Sturmian bounds for Be₂HeH₂¹¹⁺ as a piece of the face-centred cubic lattice

Nuclei 1–5, of charges 1, 4, 4, 1, 2, are fixed at (0,0,1), (0,1,0), (1,0,0), (1,1,1) and (2,2,1), in units of 0.6/√2. An electron in ℝ³, at distances r₁, …, r₅ from them, has H = −½Δ − 1/r₁ − 4/r₂ − 4/r₃ − 1/r₄ − 2/r₅ in atomic units. We enclose its ground energy E.

Bounds are rounded outwards (lower ones down, upper ones up), and the ratios Mv/v up for E's lower bound and down for its upper one. Gaps and percentages of −E come from the printed bounds.

The point group Cs makes the sites within {2,3} equivalent. The table gives the distances Rᵢⱼ, the potential of the other charges Zⱼ, and ⟨H⟩ (rounded up) in each nucleus's own 1s orbital. Distances, overlaps and matrices are shown rounded, but used unrounded.
site | to 1 | to 2 | to 3 | to 4 | to 5 | Σ Zⱼ/Rᵢⱼ | 1s energy
1 | 0 | 0.6 | 0.6 | 0.6 | 1.2 | 16.7 | −9.60
2 | 0.6 | 0 | 0.6 | 0.6 | 1.04 | 11.9 | −19.6
4 | 0.6 | 0.6 | 0.6 | 0 | 0.6 | 18.3 | −9.99
5 | 1.2 | 1.04 | 1.04 | 0.6 | 0 | 10.2 | −11.4
Site 2 gives E ≤ −19.6, and merging all 12 units of charge gives E ≥ −72.

In the inner product of −½Δ + k²/2, k/rᵢ = Σₙ Pᵢₙ/n, where Pᵢₙ projects on the n² Sturmians of shell n about site i (hydrogen orbitals, all with exponent k). So H ≥ −k²/2 exactly when K = Σ ZᵢPᵢₙ/n is at most k (Birman–Schwinger). Past shell N, replacing 1/n by 1/(N+1) raises K and gives a lower bound on E, while replacing it by 0 gives an upper bound. As Σₙ Pᵢₙ = 1, either leaves a finite matrix.

For N = 1, K ≤ 6 + ½Σ ZᵢPᵢ₁, and that sum's nonzero eigenvalues are those of Mᵢⱼ = S(Rᵢⱼ)Zⱼ, with the overlap S(R) = (1+kR)e^(−kR). For a positive v, the top one lies between the least and greatest (Mv)ᵢ/vᵢ (Collatz–Wielandt). At k = 8.2, S(0.6) = 0.043, S(1.04) = 0.0019 and S(1.2) = 0.00058. Here are M, with its columns summed over equivalent sites, and a v:
M | 1 | 2,3 | 4 | 5 | v | Mv/v
1 | 1 | 0.346 | 0.043 | 0.001 | 1 | 1.391
2 | 0.043 | 4.173 | 0.043 | 0.004 | 1 | 4.264
4 | 0.043 | 0.346 | 1 | 0.086 | 1 | 1.476
5 | 0.001 | 0.015 | 0.043 | 2 | 1 | 2.059
So K ≤ 6 + 4.264/2 ≤ 8.2, and E ≥ −33.62.
For the upper bound, K ≥ Σ ZᵢPᵢ₁. At k = 4.9, S(0.6) = 0.208, S(1.04) = 0.037 and S(1.2) = 0.019. Here are M, with its columns summed over equivalent sites, and a v:
M | 1 | 2,3 | 4 | 5 | v | Mv/v
1 | 1 | 1.666 | 0.208 | 0.038 | 1 | 6.207
2 | 0.208 | 4.833 | 0.208 | 0.075 | 3 | 4.972
4 | 0.208 | 1.666 | 1 | 0.417 | 1 | 6.207
5 | 0.019 | 0.299 | 0.208 | 2 | 0 | –
So K reaches 4.972 ≥ 4.9, and E ≤ −12.005.

More shells, with k tuned, give these bounds in interval arithmetic. Only functions invariant under Cs are needed, as the ground state is positive.
N | functions | tail 12/(N+1) | lower | upper | gap/(−E) | time
1 | 4 | 6 | −32.8 | −12.4 | 94% | 40 ms
2 | 17 | 4 | −24.8 | −16.9 | 36% | 30 ms
3 | 44 | 3 | −22.9 | −19.8 | 14% | 40 ms
4 | 90 | 12/5 | −22.3 | −20.8 | 6.9% | 50 ms
6 | 259 | 12/7 | −22.00 | −21.59 | 1.9% | 0.1 s
8 | 564 | 4/3 | −21.92 | −21.73 | 0.87% | 0.4 s
12 | 1742 | 12/13 | −21.876 | −21.811 | 0.30% | 5.3 s
From N = 8 to 12 the gap falls like N^−2.6. The upper bound passes site 2's −19.6 by N = 3. An uncertified Ritz calculation in 296 Gaussians gives −21.851.

A cut only misprices the weight beyond it. Here, uncertified, are the N = 12 trial state's weights ⟨Pᵢₙ⟩ in percent, the Gaussians' ⟨1/rᵢ⟩ = −∂E/∂Zᵢ, and the same derivative of the N = 2 lower bound.
site | n=1 | 2 | 3 | 4 | 5 | 6 | n>6 | ⟨1/rᵢ⟩ | at N=2
1 | 7.1 | 31.6 | 41.0 | 10.8 | 2.8 | 1.6 | 5.1 | 1.85 | 2.24
2 | 44.9 | 28.4 | 17.2 | 4.4 | 1.7 | 0.9 | 2.5 | 3.06 | 4.07
4 | 8.9 | 33.3 | 38.6 | 9.5 | 3.1 | 1.5 | 5.1 | 1.92 | 2.24
5 | 0.3 | 2.5 | 13.1 | 30.7 | 28.7 | 9.5 | 15.2 | 1.03 | 1.95
So ⟨−½Δ⟩ ≈ −21.85 + 1.85 + 8×3.06 + 1.92 + 2×1.03 ≈ 8.5. Cutting only some sites from 8 shells to 2 drops the lower bound from −21.92 to −23.08 for {5} (5.3% of −E), −22.62 for {2,3} (3.2%), −22.07 for {1} (0.69%) and −22.06 for {4} (0.64%).